Density-matrix bounds for CPO⁻ as the C–P bond stretches, (8e, 8o)

The model geometry is linear, with these bond lengths in Å: C–P 1.60; P–O 1.53. From there C–P is set to r = 1.4, 1.6, 1.9, 2.3, 2.7, 3.2 and 4 Å, the pieces moving rigidly. At each point H is the Coulomb Hamiltonian of 8 electrons in the 8 natural orbitals of a ¹A₁ CASSCF/def2-SVP solution, with 11 inner orbitals (7 a₁, 2 b₁, 2 b₂) kept full. This finite model is defined by its integrals in double precision, and its lower bounds say nothing about the continuum.

Orbitals at 1.6 Å (C2v labels; main atomic weights; outer means beyond the valence shells):
1 (a₁): σ(P–O); O 2p 55%, P 3s 23%
2 (a₁): mixed σ; C 2p 48%, P 3s 18%, C 2s 14%
3 (b₁), 4 (b₂): π(C–P); C 2p 51%, P 3p 40%
5 (b₁), 6 (b₂): π*(C–P); C 2p 49%, P 3p 43%
7 (a₁): σ*(C–P, P–O); C 2p 37%, P 3s 35%
8 (a₁): partly outer σ

E(r) is H's lowest singlet eigenvalue, in millihartree (mEh) from −453.106 hartree. The correlation energy will mean its depth below the restricted Hartree–Fock solution of H that is reached from Φ, the closed-shell determinant of these orbitals with most weight in that state. How do the lower bounds hold up along this path, and do MP2 or coupled cluster fall below them?

Energy bounds are rounded outwards (lower ones down, upper ones up), and MP2, CCSD and CCSD(T) energies towards E. The bounds' gaps, and the percentages that follow, come from the printed numbers.

⟨H⟩ is linear in the one- and two-electron density matrices (the moments), so its minimum under conditions that every state obeys is a lower bound, here certified in interval arithmetic. The minimizing moments are called the optimum. With annihilators a, occupations n = a†a and their total N, ⟨B†B⟩ ≥ 0 for any linear combination B of monomials aa (D), a†a† (Q) or a†a (G). For aaa (T1) or a†aa (T2), the three-electron terms cancel in ⟨B†B + BB†⟩ ≥ 0. The moments are spin-invariant, and obey the sum rules ⟨X(N − 8)⟩ = ⟨XS_z⟩ = 0 for X = 1 or a†a.

Full CI gives the trial state Ψ (¹A₁), which is numerically exact, so the gaps below are the lower bounds' own slack.
r | natural occupations | weight of Φ | correlation energy | E ≤
1.4 Å | 1.98 1.95 1.95 1.95 0.06 0.05 0.05 0.01 | 0.92 | 111 | −80.559
1.6 Å | 1.98 1.93 1.92 1.92 0.08 0.08 0.08 0.01 | 0.88 | 133 | −134.264
1.9 Å | 1.98 1.91 1.86 1.86 0.14 0.14 0.09 0.01 | 0.82 | 165 | −98.52
2.3 Å | 1.99 1.91 1.69 1.69 0.31 0.31 0.09 0.01 | 0.68 | 184 | −25.43
2.7 Å | 1.99 1.94 1.45 1.45 0.55 0.55 0.06 0.01 | 0.49 | 173 | 17.63
3.2 Å | 1.99 1.97 1.18 1.18 0.82 0.82 0.03 0.01 | 0.29 | 169 | 37.63
4 Å | 1.99 1.98 1.05 1.05 0.95 0.95 0.03 0.01 | 0.21 | 172 | 44.57

Lower bounds, with each gap as a share of the correlation energy:
r | DQ | DQG | DQG+T1 | DQG+T1+T2
1.4 Å | −645 (509%) | −89.35 (7.9%) | −84.77 (3.8%) | −81.262 (0.63%)
1.6 Å | −860 (546%) | −147.61 (10%) | −140.49 (4.7%) | −135.487 (0.92%)
1.9 Å | −1021 (559%) | −116.43 (11%) | −107.50 (5.4%) | −100.79 (1.4%)
2.3 Å | −1122 (596%) | −44.55 (10%) | −36.21 (5.9%) | −29.17 (2.0%)
2.7 Å | −1113 (654%) | 0.71 (9.8%) | 7.93 (5.6%) | 13.63 (2.3%)
3.2 Å | −619 (389%) | 26.01 (6.9%) | 30.62 (4.1%) | 33.13 (2.7%)
4 Å | −589 (368%) | 31.39 (7.7%) | 34.76 (5.7%) | 36.69 (4.6%)
mean seconds | 0.2 | 0.3 | 0.7 | 3.7

Next is the DQG optimum, uncertified. An eigenvalue is the least value of a condition's mean square over B with coefficients of norm 1 (– if above −10⁻⁵).
r | DQG gap | largest difference from Ψ's occupations | T1 eigenvalue | T2 eigenvalue | gap closed by T1
1.4 Å | 8.791 | 0.0082 | −0.0076 | −0.0096 | 52%
1.6 Å | 13.346 | 0.015 | −0.015 | −0.020 | 53%
1.9 Å | 17.91 | 0.025 | −0.022 | −0.029 | 50%
2.3 Å | 19.12 | 0.031 | −0.024 | −0.029 | 44%
2.7 Å | 16.92 | 0.030 | −0.015 | −0.037 | 43%
3.2 Å | 11.62 | 0.066 | −0.030 | −0.059 | 40%
4 Å | 13.18 | 0.034 | −0.055 | −0.10 | 26%

At 1.6 Å, Ψ has the leading weights |22220000⟩ 0.883, |22111100⟩ 0.018, |21121010⟩ 0.016 (digits are occupations of that point's natural orbitals, in order). The DQG optimum violates T2, for example on orbitals 4 [π(C–P)] and 5, 6 [π*(C–P)]. Take B₁ = a†₅↓a₆↑a₄↓ and B₂ = a†₅↑a₆↑a₄↑ (braces are anticommutators).
rounded mean of | Ψ | DQG
{B₁†, B₁} = n₄↓(1−n₅↓)n₆↑ + (1−n₄↓)n₅↓(1−n₆↑) = n₅↓ − n₄↓n₅↓ + n₄↓n₆↑ − n₅↓n₆↑ | 0.014 | 0.004
{B₂†, B₂} = n₄↑(1−n₅↑)n₆↑ + (1−n₄↑)n₅↑(1−n₆↑) | 0.007 | 0.000
{B₁†, B₂} = −[n₆↑ + (1−n₆↑)]a†₄↓a†₅↑a₅↓a₄↑ = −a†₄↓a†₅↑a₅↓a₄↑ | −0.003 | −0.007
In the last column B₂ has a mean square of about zero, which by Cauchy–Schwarz leaves no room for such a cross term. For B = B₁ + B₂, ⟨B†B + BB†⟩ = 0.004 + 0.000 − 2×0.007 = −0.010, against 0.015 in Ψ. Alone, this 2×2 block gives E ≥ −147.49, closing 0.9% of the gap.

That optimum also violates T1, for example on orbitals 2 [mixed σ], 3 [π(C–P)] and 5 [π*(C–P)]. Take B₁ = a₅↑a₂↓a₂↑ and B₂ = a₅↑a₃↓a₃↑.
rounded mean of | Ψ | DQG
{B₁†, B₁} = n₂↑n₂↓n₅↑ + (1−n₂↑)(1−n₂↓)(1−n₅↑) = 1 − n₂↑ − n₂↓ − n₅↑ + n₂↑n₂↓ + n₂↑n₅↑ + n₂↓n₅↑ | 0.039 | 0.039
{B₂†, B₂} = n₃↑n₃↓n₅↑ + (1−n₃↑)(1−n₃↓)(1−n₅↑) | 0.004 | 0.001
{B₁†, B₂} = [n₅↑ + (1−n₅↑)]a†₂↑a†₂↓a₃↓a₃↑ = a†₂↑a†₂↓a₃↓a₃↑ | 0.009 | 0.016
In the last column the cross term's size exceeds the Cauchy–Schwarz limit √(0.039×0.001) = 0.006. For B = B₁ − 2B₂, ⟨B†B + BB†⟩ = 0.039 + 4×0.001 − 4×0.016 = −0.021, against 0.019 in Ψ. Alone, this 2×2 block gives E ≥ −147.58, closing 0.2% of the gap.

At 2.3 Å, where the DQG gap is largest in mEh, Ψ has the leading weights |22220000⟩ 0.685, |22022000⟩ 0.075, |22200200⟩ 0.075. The DQG optimum violates T2, for example on orbitals 2 [σ*(C–P, P–O)], 5, 6 [π*(C–P)] and 7 [σ*(C–P, P–O)]. Take B₁ = a†₆↓a₇↑a₆↑, B₂ = a†₅↓a₇↑a₅↑ and B₃ = a†₂↓a₇↑a₂↑.
rounded mean of | Ψ | DQG
{B₁†, B₁} = n₆↑(1−n₆↓)n₇↑ + (1−n₆↑)n₆↓(1−n₇↑) = n₆↓ − n₆↑n₆↓ + n₆↑n₇↑ − n₆↓n₇↑ | 0.034 | 0.036
{B₂†, B₂} = n₅↑(1−n₅↓)n₇↑ + (1−n₅↑)n₅↓(1−n₇↑) | 0.034 | 0.036
{B₃†, B₃} = n₂↑(1−n₂↓)n₇↑ + (1−n₂↑)n₂↓(1−n₇↑) | 0.019 | 0.012
{B₁†, B₂} = [n₇↑ + (1−n₇↑)]a†₅↓a†₆↑a₆↓a₅↑ = a†₅↓a†₆↑a₆↓a₅↑ | −0.033 | −0.037
{B₁†, B₃} = [n₇↑ + (1−n₇↑)]a†₂↓a†₆↑a₆↓a₂↑ = a†₂↓a†₆↑a₆↓a₂↑ | 0.003 | 0.009
{B₂†, B₃} = [n₇↑ + (1−n₇↑)]a†₂↓a†₅↑a₅↓a₂↑ = a†₂↓a†₅↑a₅↓a₂↑ | 0.003 | 0.009
For B = B₁ + B₂ − B₃, the last column gives ⟨B†B + BB†⟩ = 0.036 + 0.036 + 0.012 − 2×0.037 − 2×0.009 − 2×0.009 = −0.026, against 0.009 in Ψ. Alone, this 3×3 block gives E ≥ −43.76, closing 4.1% of the gap.

That optimum also violates T1, for example on orbitals 2 [σ*(C–P, P–O)], 3 [π(C–P)] and 5 [π*(C–P)]. Take B₁ = a₅↑a₂↓a₂↑ and B₂ = a₅↑a₃↓a₃↑.
rounded mean of | Ψ | DQG
{B₁†, B₁} = n₂↑n₂↓n₅↑ + (1−n₂↑)(1−n₂↓)(1−n₅↑) = 1 − n₂↑ − n₂↓ − n₅↑ + n₂↑n₂↓ + n₂↑n₅↑ + n₂↓n₅↑ | 0.139 | 0.125
{B₂†, B₂} = n₃↑n₃↓n₅↑ + (1−n₃↑)(1−n₃↓)(1−n₅↑) | 0.006 | 0.001
{B₁†, B₂} = [n₅↑ + (1−n₅↑)]a†₂↑a†₂↓a₃↓a₃↑ = a†₂↑a†₂↓a₃↓a₃↑ | 0.019 | 0.033
In the last column the cross term's size exceeds the Cauchy–Schwarz limit √(0.125×0.001) = 0.011. For B = B₁ − 3B₂, ⟨B†B + BB†⟩ = 0.125 + 9×0.001 − 6×0.033 = −0.064, against 0.079 in Ψ. Alone, this 2×2 block gives E ≥ −44.44, closing 0.6% of the gap.

At 4 Å, Ψ has the leading weights |22111100⟩ 0.242, |22220000⟩ 0.209, |22022000⟩ 0.183. The DQG optimum violates T1, for example on orbitals 3, 4 [π(C–P)] and 5, 6 [π*(C–P)]. Take B₁ = a₅↑a₄↓a₄↑, B₂ = a₆↓a₆↑a₅↑ and B₃ = a₆↓a₄↑a₃↑.
rounded mean of | Ψ | DQG
{B₁†, B₁} = n₄↑n₄↓n₅↑ + (1−n₄↑)(1−n₄↓)(1−n₅↑) = 1 − n₄↑ − n₄↓ − n₅↑ + n₄↑n₄↓ + n₄↑n₅↑ + n₄↓n₅↑ | 0.373 | 0.447
{B₂†, B₂} = n₅↑n₆↑n₆↓ + (1−n₅↑)(1−n₆↑)(1−n₆↓) | 0.378 | 0.324
{B₃†, B₃} = n₃↑n₄↑n₆↓ + (1−n₃↑)(1−n₄↑)(1−n₆↓) | 0.041 | 0.005
{B₁†, B₂} = [n₅↑ + (1−n₅↑)]a†₄↑a†₄↓a₆↓a₆↑ = a†₄↑a†₄↓a₆↓a₆↑ | −0.374 | −0.340
{B₁†, B₃} = −[n₄↑ + (1−n₄↑)]a†₄↓a†₅↑a₆↓a₃↑ = −a†₄↓a†₅↑a₆↓a₃↑ | −0.123 | −0.026
{B₂†, B₃} = [n₆↓ + (1−n₆↓)]a†₅↑a†₆↑a₄↑a₃↑ = a†₅↑a†₆↑a₄↑a₃↑ | 0.124 | −0.055
For B = B₁ + B₂ + 2B₃, the last column gives ⟨B†B + BB†⟩ = 0.447 + 0.324 + 4×0.005 − 2×0.340 − 4×0.026 − 4×0.055 = −0.213, against 0.171 in Ψ. Alone, this 3×3 block gives E ≥ 31.43, closing 0.3% of the gap.

MP2, CCSD (iterated from the CISD amplitudes) and CCSD(T) are floating-point values for the same H, on the restricted Hartree–Fock solution that Φ relaxes to. A value below a lower bound is marked with the first rung that shows it. A – means that the method was not run, the reference being too poor, or did not converge. Unmarked values lie above E.
r | HOMO–LUMO gap (hartree) | MP2 | CCSD | CCSD(T)
1.4 Å | 0.62 | −66.9 | −78.68 | −79.48
1.6 Å | 0.53 | −123.2 | −131.1 | −132.30
1.9 Å | 0.43 | −96.71 | −93.2 | −94.4
2.3 Å | 0.32 | 79.4 | −17.9 | −48.2 < DQG
2.7 Å | 0.29 | 154.0 | 23.8 | −34.0 < DQG
3.2 Å | 0.24 | 183.0 | – | –
4 Å | 0.18 | 194.4 | – | –
CCSD(T) is below this H's exact energy at 2.3 Å and 2.7 Å, at 2.7 Å by at least 13.63 − (−34.0) = 47.63 mEh (28% of the correlation energy).

One point's lower bound and another's upper bound enclose E(4 Å) − E(1.6 Å), which the trial energies put at 178.834.
conditions | at least | at most | width over that
DQG | 31.39 − (−134.264) = 165.654 | 44.57 − (−147.61) = 192.18 | 15%
DQG+T1 | 34.76 − (−134.264) = 169.024 | 44.57 − (−140.49) = 185.06 | 9.0%
DQG+T1+T2 | 36.69 − (−134.264) = 170.954 | 44.57 − (−135.487) = 180.057 | 5.1%
DQG proves that 1.6 Å is the lowest of these points in this orbital space, whereas DQ cannot rule out 1.4 Å, 1.9 Å, 2.3 Å, 2.7 Å, 3.2 Å or 4 Å.